A lower bound worked in full for protonated hydrogen cyanide (HCNH⁺), (4e, 4o)

The model geometry is linear, with these bond lengths in Å: C–N 1.14; C–H1 1.10; N–H2 1.02. H is the Coulomb Hamiltonian of 4 electrons in the 4 natural orbitals of a ¹A₁ CASSCF/cc-pVDZ solution, with 5 inner orbitals (5 a₁) kept full.

Orbitals (C2v labels; main atomic weights):
1 (b₁), 2 (b₂): π(C–N); N 2p 61%, C 2p 38%
3 (b₁), 4 (b₂): π*(C–N); C 2p 60%, N 2p 38%

With E_pq = Σ_σ a†_pσ a_qσ, and leaving out the constant energy of the nuclei and inner orbitals, H = Σ h_pq E_pq + ½ Σ (pq|rs)(E_pq E_rs − δ_qr E_ps). The integrals below, rounded to whole millihartrees (mEh), define this finite model, whose lower bounds say nothing about the continuum. Those not related to them by permutation symmetry are zero.
h₁₁ = −2420, h₂₂ = −2420, h₃₃ = −1962, h₄₄ = −1962, h₁₃ = 184, h₂₄ = 184
(11|11) = 566, (22|22) = 566, (33|33) = 599, (44|44) = 599, (11|22) = 519, (11|33) = 561, (11|44) = 520, (22|33) = 520, (22|44) = 561, (33|44) = 551
(12|12) = 23, (13|13) = 167, (14|14) = 16, (23|23) = 16, (24|24) = 167, (34|34) = 24
(11|13) = −67, (11|24) = −58, (12|14) = −4, (12|23) = −4, (12|34) = 20, (13|22) = −58, (13|24) = 134, (13|33) = −27, (13|44) = −26, (14|23) = 16, (14|34) = −1, (22|24) = −67, (23|34) = −1, (24|33) = −26, (24|44) = −27

Enclose its lowest singlet energy E by a trial state and a certificate short enough to check.

Energy bounds are rounded outwards (lower ones down, upper ones up), and floors on eigenvalues and the certificate's constant are rounded down. Gaps come from the printed energies.

The determinant Φ with occupations |2200⟩ has E₀ = 2h₁₁ + 2h₂₂ + (11|11) + (22|22) + 4(11|22) − 2(12|12) = −6518. These orthogonal functions have its spin:
E₃₁E₄₂Φ, with squared norm 4 and coupling to Φ 4(13|24) − 2(14|23) = 504
E₃₁²Φ/2, with coupling to Φ (13|13) = 167, lies −2h₁₁ + 2h₃₃ − (11|11) + (33|33) − 4(11|22) + 4(22|33) + 2(12|12) − 2(23|23) = 967 above it
E₄₂²Φ/2, with coupling to Φ (24|24) = 167
E₃₁²E₄₂²Φ/4, with coupling to Φ 0
On Φ and these, H − E₀ has the lower triangle [0; 504, 5122; 167, 496, 967; 167, 496, 0, 967; 0, 504, 167, 167, 2024]. The coefficients 1, −0.07, −0.13, −0.13, 0.04 give E ≤ −6518 − 84.6208/1.055 ≤ −6598.20. Full CI, which is numerically exact, gives E ≤ −6600.866, so the correlation energy E₀ − E is 82.866 mEh.

On 4 electrons, H is a sum over pairs of K = (h + h′)/3 + v, where h and h′ act on the pair's two electrons and v is their repulsion. A singlet has on average 3 singlet and 3 triplet pairs. Each costs at least K's lowest eigenvalue for its spin (the D condition). The normalized pair 11 has 2×(−2420)/3 + 566 = −1047.3, and 12 has (−2420 − 2420)/3 + 519 ± 23. Here are K's blocks, as rounded lower triangles, each with a floor on its eigenvalues that was proved by exact elimination.
Singlet 11, 13, 22, 24, 33, 44: [−1047.3; −8.0, −732.7; 23.0, −5.7, −1047.3; −5.7, 36.0, −8.0, −732.7; 167.0, 48.6, 16.0, −1.4, −709.0; 16.0, −1.4, 167.0, 48.6, 24.0, −709.0] ≥ −1129.2
Singlet 12, 14, 23, 34: [−1071.3; −0.7, −924.7; −0.7, 154.0, −924.7; 150.0, 34.3, 34.3, −733.0] ≥ −1129.2
Triplet 12, 14, 23, 34: [−1117.3; 7.3, −956.7; −7.3, −114.0, −956.7; 118.0, 36.3, −36.3, −781.0] ≥ −1154.8
Triplet 13, 24: [−1066.7; 4.0, −1066.7] ≥ −1070.7
So E ≥ −3×1129.2 − 3×1154.8 = −6852.0, a gap of 303% of the correlation energy.

Holes give the Q condition. The full shell has the Fock elements F₁₁ = −2420 + 566 + 2×519 − 23 + 2×561 − 167 + 2×520 − 16 = 1140, F₂₂ = −2420 + 566 + 2×519 − 23 + 2×520 − 16 + 2×561 − 167 = 1140, F₃₃ = −1962 + 599 + 2×561 − 167 + 2×520 − 16 + 2×551 − 24 = 1694, F₄₄ = −1962 + 599 + 2×520 − 16 + 2×561 − 167 + 2×551 − 24 = 1694, F₁₃ = −73 and F₂₄ = −73, and the energy tr(h + F) = −3096. Its 4 holes have −F for h and the same repulsion, and form 3 singlet and 3 triplet pairs.
Singlet 11, 13, 22, 24, 33, 44: [−194.0; −60.3, −216.7; 23.0, −5.7, −194.0; −5.7, 36.0, −60.3, −216.7; 167.0, −3.8, 16.0, −1.4, −530.3; 16.0, −1.4, 167.0, −3.8, 24.0, −530.3] ≥ −612.9
Singlet 12, 14, 23, 34: [−218.0; −37.7, −408.7; −37.7, 154.0, −408.7; 150.0, −2.7, −2.7, −554.3] ≥ −612.2
Triplet 12, 14, 23, 34: [−264.0; −29.7, −440.7; 29.7, −114.0, −440.7; 118.0, −0.7, 0.7, −602.3] ≥ −639.9
Triplet 13, 24: [−550.7; 4.0, −550.7] ≥ −554.7
So E ≥ −3096 − 3×612.9 − 3×639.9 = −6854.4, a gap of 306%.

Subtracting squares first does better. Let γ_pq = ⟨E_pq⟩ and Γ_pq,rs = Σ_στ ⟨a†_pσ a†_qτ a_sτ a_rσ⟩ = Γ_qp,sr = Γ_rs,pq in a real state, so that ⟨H⟩ = Σ h_pq γ_pq + ½ Σ (pr|qs) Γ_pq,rs. ‖B‖² is ⟨B†B⟩ summed over any spin components, P†_pq = a†_p↑a†_q↓ + a†_q↑a†_p↓ (one term if p = q), and σ_pq = a†_p σ a_q with Pauli's matrices.
s₁ = ‖E₁₃ + 0.72E₂₄ + 0.26E₄₂ + 0.25E₃₁‖² = 0.0625γ₁₁ + 0.0676γ₂₂ + γ₃₃ + 0.5184γ₄₄ + 1.0625Γ₁₃,₃₁ + 0.586Γ₂₄,₄₂ + 0.5Γ₁₁,₃₃ + 0.88Γ₁₂,₃₄ + 1.57Γ₁₄,₃₂ + 0.3744Γ₂₂,₄₄
s₂ = ‖P†₂₂ + 0.75P†₁₁ + 0.17P†₄₄ + 0.13P†₃₃‖² = 1.6083 − 0.5625γ₁₁ − γ₂₂ − 0.0169γ₃₃ − 0.0289γ₄₄ + 0.28125Γ₁₁,₁₁ + 0.5Γ₂₂,₂₂ + 0.00845Γ₃₃,₃₃ + 0.01445Γ₄₄,₄₄ + 0.75Γ₁₁,₂₂ + 0.0975Γ₁₁,₃₃ + 0.1275Γ₁₁,₄₄ + 0.13Γ₂₂,₃₃ + 0.17Γ₂₂,₄₄ + 0.0221Γ₃₃,₄₄
s₃ = ‖σ₂₄ + 0.84σ₁₃ − 0.19σ₄₂ − 0.16σ₃₁‖² = 0.0768γ₁₁ + 0.1083γ₂₂ + 2.1168γ₃₃ + 3γ₄₄ − 1.4624Γ₁₃,₁₃ − 0.7312Γ₁₃,₃₁ − 2.0722Γ₂₄,₂₄ − 1.0361Γ₂₄,₄₂ + 0.8064Γ₁₁,₃₃ + 0.6392Γ₁₂,₃₄ + 1.2784Γ₁₂,₄₃ − 3.4816Γ₁₄,₂₃ − 1.7408Γ₁₄,₃₂ + 1.14Γ₂₂,₄₄
s₄ = ‖E₂₄ + 0.28E₃₃ + 0.16E₃₁ + 0.15E₄₂‖² = 0.0256γ₁₁ + 0.0225γ₂₂ + 0.0784γ₃₃ + γ₄₄ + 0.0896γ₁₃ + 0.0256Γ₁₃,₃₁ + 1.0225Γ₂₄,₄₂ + 0.0784Γ₃₃,₃₃ + 0.32Γ₁₂,₃₄ + 0.0896Γ₁₃,₃₃ + 0.048Γ₁₄,₃₂ + 0.3Γ₂₂,₄₄ + 0.644Γ₂₃,₄₃
s₅ = ‖E₁₄ + 0.96E₂₃ − 0.09E₁₂ − 0.06E₂₁‖² = 0.0036γ₁₁ + 0.0081γ₂₂ + 0.9216γ₃₃ + γ₄₄ − 0.1152γ₁₃ − 0.18γ₂₄ + 0.0117Γ₁₂,₂₁ + Γ₁₄,₄₁ + 0.9216Γ₂₃,₃₂ + 0.0108Γ₁₁,₂₂ − 0.12Γ₁₁,₂₄ − 0.1152Γ₁₂,₂₃ − 0.18Γ₁₂,₄₁ − 0.1728Γ₁₃,₂₂ + 1.92Γ₁₃,₄₂
s₆ = ‖E₂₁ + 0.95E₄₃ + 0.5E₁₂ + 0.46E₃₄‖² = γ₁₁ + 0.25γ₂₂ + 0.9025γ₃₃ + 0.2116γ₄₄ + 1.25Γ₁₂,₂₁ + 1.1141Γ₃₄,₄₃ + Γ₁₁,₂₂ + 1.87Γ₁₃,₂₄ + 2.36Γ₁₄,₂₃ + 0.874Γ₃₃,₄₄
s₇ = ‖P†₁₁ − 0.25P†₁₃ + 0.14P†₃₃ − 0.03P†₂₄‖² = 1.1464 − 1.0625γ₁₁ − 0.0009γ₂₂ − 0.0821γ₃₃ − 0.0009γ₄₄ + 0.57γ₁₃ + 0.5Γ₁₁,₁₁ + 0.0625Γ₁₃,₁₃ + 0.0625Γ₁₃,₃₁ + 0.0009Γ₂₄,₂₄ + 0.0009Γ₂₄,₄₂ + 0.0098Γ₃₃,₃₃ − 0.5Γ₁₁,₁₃ − 0.06Γ₁₁,₂₄ + 0.14Γ₁₁,₃₃ + 0.015Γ₁₃,₂₄ − 0.07Γ₁₃,₃₃ + 0.015Γ₁₃,₄₂ − 0.0084Γ₂₄,₃₃
s₈ = ‖E₁₂ + 0.86E₃₄ − 0.49E₂₁ − 0.42E₄₃‖² = 0.2401γ₁₁ + γ₂₂ + 0.1764γ₃₃ + 0.7396γ₄₄ + 1.2401Γ₁₂,₂₁ + 0.916Γ₃₄,₄₃ − 0.98Γ₁₁,₂₂ − 1.6828Γ₁₃,₂₄ + 2.1316Γ₁₄,₂₃ − 0.7224Γ₃₃,₄₄
s₉ = ‖P†₂₂ − 0.7P†₂₄‖² = 1.98 − 1.49γ₂₂ − 0.49γ₄₄ + 1.4γ₂₄ + 0.5Γ₂₂,₂₂ + 0.49Γ₂₄,₂₄ + 0.49Γ₂₄,₄₂ − 1.4Γ₂₂,₂₄
s₁₀ = ‖E₁₃ + 0.16E₄₂ + 0.14E₃₁ − 0.04E₂₂‖² = 0.0196γ₁₁ + 0.0272γ₂₂ + γ₃₃ + 1.0196Γ₁₃,₃₁ + 0.0016Γ₂₂,₂₂ + 0.0256Γ₂₄,₄₂ + 0.28Γ₁₁,₃₃ − 0.0912Γ₁₂,₃₂ + 0.32Γ₁₂,₃₄ + 0.0448Γ₁₄,₃₂ − 0.0128Γ₂₂,₂₄

In ⟨H⟩ − 198.9s₁ − 54s₂ − 20.2s₃ − 149.1s₄ − 59s₅ − 13s₆ − 65s₇ − 33s₈ − 11.5s₉ − 68s₁₀, these coefficients change:
constant: −1.6083×54 − 1.1464×65 − 1.98×11.5 ≥ −184.14
γ₁₁: −2420 − 0.0625×198.9 + 0.5625×54 − 0.0768×20.2 − 0.0256×149.1 − 0.0036×59 − 13 + 1.0625×65 − 0.2401×33 − 0.0196×68 ≈ −2360.83
γ₂₂: −2420 − 0.0676×198.9 + 54 − 0.1083×20.2 − 0.0225×149.1 − 0.0081×59 − 0.25×13 + 0.0009×65 − 33 + 1.49×11.5 − 0.0272×68 ≈ −2406.37
γ₃₃: −1962 − 198.9 + 0.0169×54 − 2.1168×20.2 − 0.0784×149.1 − 0.9216×59 − 0.9025×13 + 0.0821×65 − 0.1764×33 − 68 ≈ −2349.03
γ₄₄: −1962 − 0.5184×198.9 + 0.0289×54 − 3×20.2 − 149.1 − 59 − 0.2116×13 + 0.0009×65 − 0.7396×33 + 0.49×11.5 ≈ −2353.71
γ₁₃: 368 − 0.0896×149.1 + 0.1152×59 − 0.57×65 ≈ 324.39
γ₂₄: 368 + 0.18×59 − 1.4×11.5 = 362.52
Γ₁₁,₁₁: 283 − 0.28125×54 − 0.5×65 ≈ 235.31
Γ₁₂,₂₁: 23 − 0.0117×59 − 1.25×13 − 1.2401×33 ≈ −34.86
Γ₁₃,₁₃: 561 + 1.4624×20.2 − 0.0625×65 ≈ 586.48
Γ₁₃,₃₁: 167 − 1.0625×198.9 + 0.7312×20.2 − 0.0256×149.1 − 0.0625×65 − 1.0196×68 ≈ −106.77
Γ₁₄,₄₁: 16 − 59 = −43
Γ₂₂,₂₂: 283 − 0.5×54 − 0.5×11.5 − 0.0016×68 ≈ 250.14
Γ₂₃,₃₂: 16 − 0.9216×59 ≈ −38.37
Γ₂₄,₂₄: 561 + 2.0722×20.2 − 0.0009×65 − 0.49×11.5 ≈ 597.16
Γ₂₄,₄₂: 167 − 0.586×198.9 + 1.0361×20.2 − 1.0225×149.1 − 0.0009×65 − 0.49×11.5 − 0.0256×68 ≈ −88.52
Γ₃₃,₃₃: 299.5 − 0.00845×54 − 0.0784×149.1 − 0.0098×65 ≈ 286.72
Γ₃₄,₄₃: 24 − 1.1141×13 − 0.916×33 ≈ −20.71
Γ₄₄,₄₄: 299.5 − 0.01445×54 ≈ 298.72
Γ₁₁,₁₃: −134 + 0.5×65 = −101.5
Γ₁₁,₂₂: 23 − 0.75×54 − 0.0108×59 − 13 + 0.98×33 ≈ 1.2
Γ₁₁,₂₄: −8 + 0.12×59 + 0.06×65 = 2.98
Γ₁₁,₃₃: 167 − 0.5×198.9 − 0.0975×54 − 0.8064×20.2 − 0.14×65 − 0.28×68 ≈ 17.86
Γ₁₁,₄₄: 16 − 0.1275×54 ≈ 9.12
Γ₁₂,₂₃: −8 + 0.1152×59 ≈ −1.2
Γ₁₂,₃₂: −116 + 0.0912×68 ≈ −109.8
Γ₁₂,₃₄: 268 − 0.88×198.9 − 0.6392×20.2 − 0.32×149.1 − 0.32×68 ≈ 10.58
Γ₁₂,₄₁: −8 + 0.18×59 = 2.62
Γ₁₂,₄₃: 32 − 1.2784×20.2 ≈ 6.18
Γ₁₃,₂₂: −8 + 0.1728×59 ≈ 2.2
Γ₁₃,₂₄: 40 − 1.87×13 − 0.015×65 + 1.6828×33 ≈ 70.25
Γ₁₃,₃₃: −54 − 0.0896×149.1 + 0.07×65 ≈ −62.81
Γ₁₃,₄₂: 32 − 1.92×59 − 0.015×65 ≈ −82.26
Γ₁₄,₂₃: 40 + 3.4816×20.2 − 2.36×13 − 2.1316×33 ≈ 9.31
Γ₁₄,₃₂: 268 − 1.57×198.9 + 1.7408×20.2 − 0.048×149.1 − 0.0448×68 ≈ −19.31
Γ₂₂,₂₄: −134 + 1.4×11.5 + 0.0128×68 ≈ −117.03
Γ₂₂,₃₃: 16 − 0.13×54 = 8.98
Γ₂₂,₄₄: 167 − 0.3744×198.9 − 0.17×54 − 1.14×20.2 − 0.3×149.1 ≈ 15.59
Γ₂₃,₄₃: −52 − 0.644×149.1 ≈ −148.02
Γ₂₄,₃₃: −2 + 0.0084×65 ≈ −1.45
Γ₃₃,₄₄: 24 − 0.0221×54 − 0.874×13 + 0.7224×33 ≈ 35.28
Sharing each, unrounded, among its equal moments gives new integrals, and a new K.
Singlet 11, 13, 22, 24, 33, 44: [−1103.26; 4.69, −1090.25; 1.20, 1.55, −1103.97; 2.11, −6.00, 2.69, −1078.05; 17.86, 32.05, 8.98, −1.03, −992.58; 9.12, −1.41, 15.59, 47.26, 35.28, −971.70] ≥ −1106.75
Singlet 12, 14, 23, 34: [−1104.93; 3.73, −1094.51; −1.44, −5.00, −1103.51; 8.38, 27.06, −14.59, −1037.29] ≥ −1106.85
Triplet 12, 14, 23, 34: [−1035.20; 1.11, −1008.51; 0.23, 14.31, −1026.76; 2.20, 29.06, 12.59, −995.87] ≥ −1035.40
Triplet 13, 24: [−876.70; 76.25, −901.01] ≥ −966.08
So E ≥ −184.14 − 3×1106.85 − 3×1035.40 = −6610.89, a gap of 12%, and with the short trial state −6610.89 ≤ E ≤ −6598.20.

What each square buys, with the weights optimized afresh each time:
square | E ≥ with those up to it | E ≥ with all but it
s₁ | −6676.4 | −6777.1
s₂ | −6654.3 | −6633.5
s₃ | −6645.2 | −6618.6
s₄ | −6636.8 | −6625.7
s₅ | −6633.1 | −6618.3
s₆ | −6631.0 | −6630.1
s₇ | −6626.5 | −6624.8
s₈ | −6615.0 | −6626.5
s₉ | −6613.3 | −6614.0
s₁₀ | −6608.6 | −6613.3

A semidefinite program over all squares of aa, a†a† and a†a (DQG) certifies −6603.50 (a gap of 3.2%, in 0.03 s). Adding T1 and T2′, the sums of two squares of cubic operators whose three-electron terms cancel, gives −6601.664 (a gap of 0.96%, in 0.08 s).